A screened interlayer exciton

For layers 0.25 apart with screening length r₀ = 3, the attraction is modelled as v = ∫₀^∞ e^(−t) dt/√(r² + 0.0625 + 9t²). In excitonic units the relative motion in the continuum plane has H = −½∇² + V, with V = −v. Enclose E, the lowest level with angular momentum m = 3.

Bounds are rounded outwards (lower ones down, upper ones up), and coefficients so as to lower each tangent and raise the parabola. Gaps and percentages come from the printed numbers.

On radial functions, with measure r dr, H = −½(d²/dr² + (1/r)d/dr) + 4.5/r² + V. Near 0, v ≈ 0.8926, and far out v ≈ 1/r − 9.03125/r³. Since V ≥ −1/r, the Coulomb level with no nodes, n = 7/2, gives E ≥ −1²/(2·3.5²) = −2/49. V is convex in 1/r, so it lies above its tangent at r = 13, −0.00492 − 0.8961/r. Hence E ≥ −0.00492 − 0.8961²/(2·3.5²) ≥ −0.0377. V is concave in r², so it lies below the parabola −0.0846 + 0.0000947r² that touches at r = 17. Its frequency is ω = √0.0001894, so E ≤ −0.0846 + 4ω ≤ −0.0295.

The positive function ψ = r³ (r + 1.9)^(0.266) exp(−0.27r) has
  Hψ/ψ = V − 0.03645 + 0.455/r + 0.56182/(r + 1.9) + 0.097622/(r + 1.9)².
Interval arithmetic shows that this exceeds −0.0373 everywhere, so by Barta's theorem E does too.
Some values, each from the unrounded v:
r | r·v | V | tangent | parabola | Hψ/ψ
0.5 | 0.326 | −0.653 | −1.80 | −0.0846 | 0.472
2 | 0.659 | −0.329 | −0.453 | −0.0842 | 0.0122
4 | 0.812 | −0.203 | −0.229 | −0.0831 | −0.0276
8 | 0.918 | −0.115 | −0.117 | −0.0785 | −0.0365
10 | 0.940 | −0.0940 | −0.0945 | −0.0751 | −0.0371
20 | 0.981 | −0.0490 | −0.0497 | −0.0467 | −0.0369
40 | 0.995 | −0.0249 | −0.0273 | 0.0669 | −0.0365
80 | 0.999 | −0.0125 | −0.0161 | 0.521 | −0.0364

Temple's E ≥ ⟨H⟩ − variance/(ρ − ⟨H⟩) needs a floor ρ under all but one level of m = 3. The tangent at r = 21, with n = 9/2, gives −0.00151 − 0.9507²/(2·4.5²) ≥ −0.02383. That is used as ρ. The trial φ = r³ (1 + 0.31r)exp(−0.31r) has Hφ = r³ (0.3844 − 0.0148955r)exp(−0.31r) + Vφ, so ⟨H⟩ ≈ 0.03203 − 0.06888 = −0.03685, the first term being kinetic, with variance 2.68e-6. Subtracting 2.68e-6/0.0130 gives E ≥ −0.03706.

Lehmann's and Ritz's bounds from r³ (1 + αr)exp(−αr), with a geometric sequence of α chosen afresh in each row. The moments (uncertified) are Ritz's, and the variance is that of the mixture with the highest Temple bound. Gaps are relative to the binding at the best upper bound.
functions | first α | ratio | ⟨r⟩ | ⟨v⟩ | variance | lower | upper | gap/binding | seconds, given the α
1 | 0.31 | – | 15.5 | 0.0689 | 2.7e-6 | −0.03706 | −0.03685 | 0.0057 | 0.1
2 | 0.28 | 1.5 | 15.9 | 0.0684 | 4.2e-7 | −0.036897 | −0.036874 | 6.2e-4 | 0.007
3 | 0.2 | 1.5 | 15.7 | 0.0688 | 9.2e-8 | −0.0368924 | −0.0368871 | 1.4e-4 | 0.007
5 | 0.2 | 1.5 | 15.7 | 0.0688 | 2.2e-9 | −0.03688757 | −0.03688740 | 4.6e-6 | 0.01
8 | 0.2 | 1.2 | 15.7 | 0.0688 | 3.7e-10 | −0.036887506 | −0.036887478 | 7.6e-7 | 0.02

So −0.036887506 ≤ E ≤ −0.036887478. Half of the variance comes from r < 5.5 with one function, and from r < 2.3 with 8. Relative to the binding energy, the earlier lower bounds fall short of the best upper one by 11% (Coulomb), 2.2% (tangent) and 1.1% (Barta).

Varying r₀:
r₀ | tangent | parabola | lower | upper
1.05 | −0.04027 | −0.0308 | −0.039986 | −0.039985
2.1 | −0.03898 | −0.0302 | −0.038379 | −0.038378
3 | −0.0377 | −0.0295 | −0.036888 | −0.036887
4.2 | −0.03594 | −0.0285 | −0.034987 | −0.034986
8.4 | −0.03077 | −0.0252 | −0.029693 | −0.029692